Weighted clusters for the spin-1/2 J–Q model on the square-octagon lattice, J = (1, 0.6), Q = 2

Spins 1/2 sit on the infinite square-octagon lattice (4.8²). Its 2D cell has four sites (A1 to A4), and A4(0,−1) is A4 shifted by (0,−1) cells. Each cell's six bonds form two symmetry classes:
class 1, J₁ = 1: A1–A2, A1–A3, A2–A4, A3–A4 (making squares)
class 2, J₂ = 0.6: A1–A4(0,−1), A2–A3(1,0) (making dimers)
H = Σ J Sᵢ·Sⱼ − Q Σ R counts each bond once, with Q = 2 and ħ = 1. Each cell has a term R on the ring A1–A2–A4–A3. On a ring 1–2–3–4, R = Π₁₂Π₃₄ + Π₁₄Π₂₃, with the singlet projector Πᵢⱼ = 1/4 − Sᵢ·Sⱼ. Bound the ground-state energy per site, e.

Bounds are rounded outwards (lower ones down, upper ones up). Gaps and percentages come from the printed numbers.

Let c₁, c₂ be the means of ⟨S·S⟩ over each class and r that of ⟨R⟩ over the rings. Then e = c₁ + 0.3 c₂ − 0.5 r. One bond has S·S = −3/4, 1/4 at total spin 0, 1, with levels −0.75, 0.25 in class 1; −0.45, 0.15 in class 2. R lies between 0 and 3/2. Term by term, e ≥ −0.75 − (1/2) × 0.45 − (1/4) × 3 = −1.7250.

Any state bounds e from above. These repeat a unit along the given cell vectors, perhaps with commuting or disjoint gates on top, so that interval arithmetic can evaluate them on the infinite lattice.
optimized unit | repeated by | e ≤
eight unentangled spins | (1,1) (1,−1) | −0.575 + 10⁻⁶
one 16-site cluster | (2,0) (0,2) | −1.2520
one 16-site cluster joined by four 4-site gates | (2,0) (0,2) | −1.2530

For Anderson's cluster bound, spread one cell's total couplings, 4 for c₁, 1.2 for c₂ and −2 for r, over the matching terms in a cluster, to make an operator W. Averaged over its symmetry copies, ⟨W⟩ = 4e in the ground state, so e ≥ λ/4 for its lowest eigenvalue λ. The weights can be tuned, and other terms added with weights that cancel over equivalent places, since neither changes that average. These are six of 44 clusters tried with tuned weights, each the best trade-off of bound and simplicity in its size range, except IV, picked as a weaker contrast:
I, A1 with its three neighbours and two further sites: A1, A4(0,−1), A2, A3, A4, A1(0,1)
II, A1 with its three neighbours and five further sites: A1, A4(0,−1), A2, A3, A4, A2(−1,0), A3(1,0), A2(0,−1), A3(0,−1)
III, A1 with its three neighbours and six further sites: A1, A4(0,−1), A2, A3, A4, A2(0,−1), A3(0,−1), A1(0,−1), A2(−1,0), A3(1,0)
IV, a class-1 bond with its four neighbours and four further sites: A1, A2, A3, A4, A3(1,0), A4(0,−1), A1(1,0), A2(0,−1), A3(1,−1), A4(1,−1)
V, a class-2 bond with its four neighbours and six further sites: A1, A4(0,−1), A2, A3, A2(0,−1), A3(0,−1), A4, A1(0,−1), A2(−1,0), A3(1,0), A2(−1,−1), A3(1,−1)
VI, a class-1 square with its four neighbours and eight further sites: A1, A2, A4, A3, A1(0,1), A2(−1,0), A3(1,0), A4(0,−1), A1(1,0), A1(−1,0), A2(0,1), A2(0,−1), A3(0,1), A3(0,−1), A4(1,0), A4(−1,0)

The table has certified lower bounds on e, with the number of free weights in brackets. The gap is from a row's best bound to the best trial state's energy, relative to 1.1905, that state's depth below the infinite-temperature energy −0.0625.
cluster | sites | bonds by class | equal weights | tuned weights | added pair terms | added four-site terms | gap | seconds
I | 6 | 4+2 | −1.2598 | none free | −1.2589 (1) | none free | 0.50% | <0.1
II | 9 | 6+3 | −1.2571 | −1.2566 (3) | −1.2557 (9) | −1.2556 (38) | 0.22% | 0.3
III | 10 | 8+3 | −1.2608 | −1.2560 (5) | −1.2551 (14) | −1.2550 (83) | 0.17% | 0.6
IV | 10 | 7+4 | −1.3677 | −1.2604 (5) | −1.2557 (13) | −1.2555 (95) | 0.21% | 1
V | 12 | 8+5 | −1.2571 | −1.2560 (2) | −1.2548 (7) | −1.2548 (28) | 0.15% | 0.5
VI | 16 | 12+4 | −1.2552 | −1.2549 (1) | −1.2544 (4) | not run | 0.12% | 17
On VI, tuned weights close 14% of the gap from −1.2552 and added pair terms 23%.

Number the sites of I from 1 to 6. Each row's terms share its weight evenly.
for | terms | weight
c₁ | 1–3, 1–4, 3–5, 4–5 | 4
c₂ | 1–2, 5–6 | 1.2
r | 1–3–5–4 | −2
For total Sᶻ = 0, 1, 2, 3, W's lowest levels are −5.0390, −5.0390, −0.8888, 1.3000. Interval Cholesky factorization proves W ≥ −5.0391, so e ≥ −1.2598.

That optimum still tells apart operators that the lattice makes equivalent. Added terms equalize the set below.
added terms | mean beforehand | weight
S·S on 1–5 | 0.248 | −4.368
S·S on 3–4 | 0.250 | 4.368
The three earlier weights are now 4, 1.2, −2. With this rounding, W ≥ −5.0353, so e ≥ −1.2589, a gain of 0.0009.

The best lower bound is the table's entry for VI with added pair terms, whose certificate isn't printed. So −1.2544 ≤ e ≤ −1.2530. Diagonalizing 20 sites with periods (2,−3) (1,1) gives an uncertified −1.2561, which the lower bound rules out for the infinite lattice.

Retuning cluster V, without added terms, at other values of Q gives these bounds, beside its uncertified means:
Q | e ≥ | c₁ | c₂ | r
0.5 | −0.7018 | −0.49 | −0.10 | 1.45
1 | −0.8847 | −0.50 | −0.07 | 1.48
1.5 | −1.0699 | −0.50 | −0.05 | 1.49
2.5 | −1.4425 | −0.50 | −0.03 | 1.49
3 | −1.6293 | −0.50 | −0.03 | 1.50
4 | −2.0034 | −0.50 | −0.02 | 1.50
Used as a trial state at another Q, the original ground state has energy e + (−0.25 r)(Q − 2), which can't be below that row's bound. Since e ≤ −1.2530, Q = 1 gives r ≥ (−0.8847 + 1.2530)/0.25 ≥ 1.473.